Levels of a harmonic trap with a Gaussian plug, bounded by its classical partition function

In the continuum in three dimensions, H = −½∇² + V(r) (ħ = 1, unit mass), with V(r) = r²/2 + 5e^(−0.5r²). Bound the lowest level E for ℓ = 0, 1, 2, 4, 5, 6 and 10, from integrals of the Boltzmann factor e^(−tV). Errors, in brackets, are relative to the kinetic energy.

Bounds are rounded outwards (lower ones down, upper ones up). Errors come from the printed numbers, unless stated otherwise.

Dividing out r^ℓ makes each of these levels a ground state in D = 3 + 2ℓ dimensions. There the classical partition function is Z = cJ/(0.5t)^(D/2), with J = ∫r^(D−1) e^(−tV) dr and c = 2^(1−D)/Γ(D/2). Golden–Thompson gives e^(−tE) ≤ Z for every t (Symanzik's bound). One can instead bound the kinetic energy by the density's entropy (log-Sobolev), and then use Gibbs' variational principle. That raises the bound to E ≥ (D ln(e/2) − ln Z)/t, which is exact for an oscillator. For comparison, Hardy's inequality gives E ≥ min[V + 0.125(D − 2)²/r²]. From above, ψ = e^(−tV/2) has the energy ⟨V⟩ + 0.125t²⟨V′²⟩, where V′ = r − 5r e^(−0.5r²). Integrals are enclosed in interval arithmetic, and errors are measured from the middle of a validated node count's interval.

For ℓ = 0, D = 3, c = 1/(2√π) and 3.4611 < E < 3.4612, with a kinetic energy near 0.430.
- Hardy's inequality gives the minimum of V + 0.125/r², at r ≈ 1.8, so E ≥ 2.647 (189%).
- Symanzik, at t = 5.3: J ≈ 1.996×10⁻⁶ and ln Z ≈ −15.852, so E ≥ 2.990 (110%).
- Log-Sobolev, at t = 3.4: J ≈ 0.00036182, so tE is at least about 0.9206 + 9.9858, and E ≥ 3.207 (59%). Numerically, Gibbs' step causes 57% of the unrounded error.
- The trial state, at t = 1.4: ⟨V⟩ ≈ 3.0618 and ⟨V′²⟩ ≈ 2.15437, so E ≤ 3.590 (30%).

The log-Sobolev bound in the other sectors:
ℓ | c | t | J | ln Z | lower
1 | 1/(12√π) | 3 | 0.0041817 | −9.5480 | 3.694 (19%)
2 | 1/(120√π) | 2.6 | 0.058031 | −9.1249 | 4.335 (7.5%)
4 | 1/(30240√π) | 2.3 | 4.2524 | −10.2105 | 5.906 (1.7%)
5 | 1/(665280√π) | 2.2 | 39.139 | −10.9327 | 6.782 (0.91%)
6 | 1/(17297280√π) | 2.1 | 423.07 | −11.5568 | 7.695 (0.49%)
10 | 1/(28158588057600√π) | 2.03 | 4582490 | −16.37470 | 11.5430 (0.039%)

The other two lower bounds, the trial state's upper bound, and the true level with its uncertified kinetic energy:
ℓ | Hardy | Symanzik | trial state | E between | ⟨T⟩
1 | 2.938 (112%) | 3.279 (70%) | 4.023 (22%) | 3.8468 and 3.8469 | 0.813
2 | 3.45 (76%) | 3.67 (59%) | 4.60 (13%) | 4.4327 and 4.4328 | 1.30
4 | 4.91 (43%) | 4.68 (53%) | 6.05 (4.3%) | 5.9477 and 5.9478 | 2.39
5 | 5.76 (36%) | 5.26 (53%) | 6.882 (2.5%) | 6.8087 and 6.8088 | 2.95
6 | 6.66 (30%) | 5.88 (52%) | 7.763 (1.5%) | 7.7120 and 7.7121 | 3.51
10 | 10.52 (18%) | 8.57 (52%) | 11.5538 (0.15%) | 11.54518 and 11.54519 | 5.67

Hardy beats Symanzik for ℓ = 4, 5, 6 and 10, but never beats log-Sobolev here.